Ground state of 30 particles with the Coulomb repulsion 1/r in a 2D quartic trap

30 identical classical particles move in 2 dimensions, each with the energy U = ρ⁴/4 at distance ρ from the centre. Each of the 435 pairs adds v = 1/r, with r the straight-line distance. Enclose the lowest energy E₀ over all configurations.

Bounds are rounded outwards (lower ones down, upper ones up). Gaps come from the printed bounds.

The tangent in r² at r = 2.28 gives v ≥ 0.65789 − 0.042186r² (rounded outwards). As Σ_pairs r² ≤ 30 Σρ², each particle is left with U − 1.26558ρ² ≥ −1.6017, and E₀ ≥ 238.1. A regular 30-gon at ρ = 1.76 has the distances 0.368, 0.732, 1.088, 1.432, 1.76, 2.069, 2.355, 2.616, 2.848, 3.048, 3.216, 3.348, 3.443, 3.501, 3.52. Unrounded, they give v = 2.718, 1.366, 0.9193, 0.6985, 0.5682, 0.4833, 0.4246, 0.3823, 0.3512, 0.3280, 0.3110, 0.2987, 0.2904, 0.2857, 0.2841, with U = 2.39878, so E₀ ≤ 359.0.

The best of 600 numerical descents (one mirror line), with its particles grouped by ρ, and with distances and energies from the unrounded positions:
particles | ρ | azimuths φ (°) | nearest r | ΣU | Σv within
3 | 0.51 to 0.52 | 84 205 324 | 0.79 to 0.8 | 0.053 | 3.352
10 | 1.18 to 1.3 | 13 48 84 121 156 192 229 264 300 337 | 0.67 to 0.75 | 6.120 | 30.901
17 | 1.9 to 1.97 | 0 21 42 63 84 106 127 148 169 190 211 233 254 275 296 317 339 | 0.67 to 0.73 | 58.283 | 70.692
Pairs between rows add 25.077 (1 with 2), 27.004 (1 with 3), 100.799 (2 with 3). The total, verified and rounded up, gives E₀ ≤ 322.29.

Let K(x, x′) = Σ_m K_m(ρ, ρ′) cos m(φ − φ′). If each K_m is a positive semidefinite form in a few functions of ρ, then Σ_ij K, with i = j included, is a sum of squares. Subtracting it and sharing the one-body terms among the pairs gives E₀ ≥ 435 min [v − 2K(x, x′) + W(x) + W(x′)] with W = [U − K(x, x)]/29. With functions adapted to the trial configuration above, a semidefinite program picks K at sampled positions, and the minimum is then bounded rigorously on small cells, and far out by the growth of U. Its dual, the relaxed optimum, is a pair distribution that no configuration need have. The table gives its (uncertified) particle count and mean ρ in zones cut midway between the rows above. Gaps are relative to 30a|v′(a)| = 43.5, with a = 0.690 the median nearest distance.
functions for m = 0, 1, … | relaxed optimum | lower bound | gap | seconds
4 2 2 1 1 1 | 3.38 at 0.61, 5.39 at 1.47, 21.23 at 1.74 | 303.0 | 44% | 4.2
5 3 3 2 2 1 1 1 1 | 3.16 at 0.59, 4.83 at 1.2, 22.01 at 1.79 | 313.70 | 20% | 4.8
7 5 4 4 3 3 3 2 2 1 1 1 1 | 2.09 at 0.49, 8.83 at 1.14, 19.08 at 1.88 | 320.63 | 3.8% | 7.1
9 7 6 6 6 5 5 4 4 3 3 3 2 2 2 1 1 1 1 | 3.14 at 0.54, 9.98 at 1.26, 16.88 at 1.92 | 322.06 | 0.53% | 23
11 9 9 8 8 8 7 7 6 6 5 5 5 4 4 3 3 3 2 2 2 1 1 1 1 | 3 at 0.52, 10.02 at 1.25, 16.98 at 1.92 | 322.11 | 0.41% | 42

A harmonic costs nothing on a thin ring where its own sum vanishes. On the trial's largest row, the unrounded angles give Σ_ij cos m(φ − φ′) = 0.0001, 2×10⁻⁶, 0.03, 0.001, 1×10⁻⁶, 8×10⁻⁵, 0.01, 3×10⁻⁶, 1×10⁻⁵, 0.04, 2×10⁻⁵, 1×10⁻⁶, 0.01, 0.74 for m = 1 to 14. Most of the best kernel's gap of 0.18 is lost in passing from sampled positions to whole cells.

The number n of particles with ρ < 0.875 is 3 in the trial and 3 in the best kernel's relaxed optimum. Once n is fixed, pairs with two, one or no particles there can have separate minima. For n = 3 a new kernel gives 3 × 0.738143 + 81 × 0.74078 + 351 × 0.740494 ≥ 322.13. One more kernel is made for n = 0 to 2 together and one for n = 4 to 30 together (167 s in all), and each n takes the best bound from any kernel, the earlier ones included:
n | E, at least
0 | 322.50
1 | 322.39
2 | 322.24
3 | 322.13
4 | 322.19
5 | 322.31
6 to 30 | 322.42
Bounds above 322.29 rule out all but n = 2 to 4 for a ground state. In all, 322.13 ≤ E₀ ≤ 322.29, a gap of 0.37% against the tangent's 194%.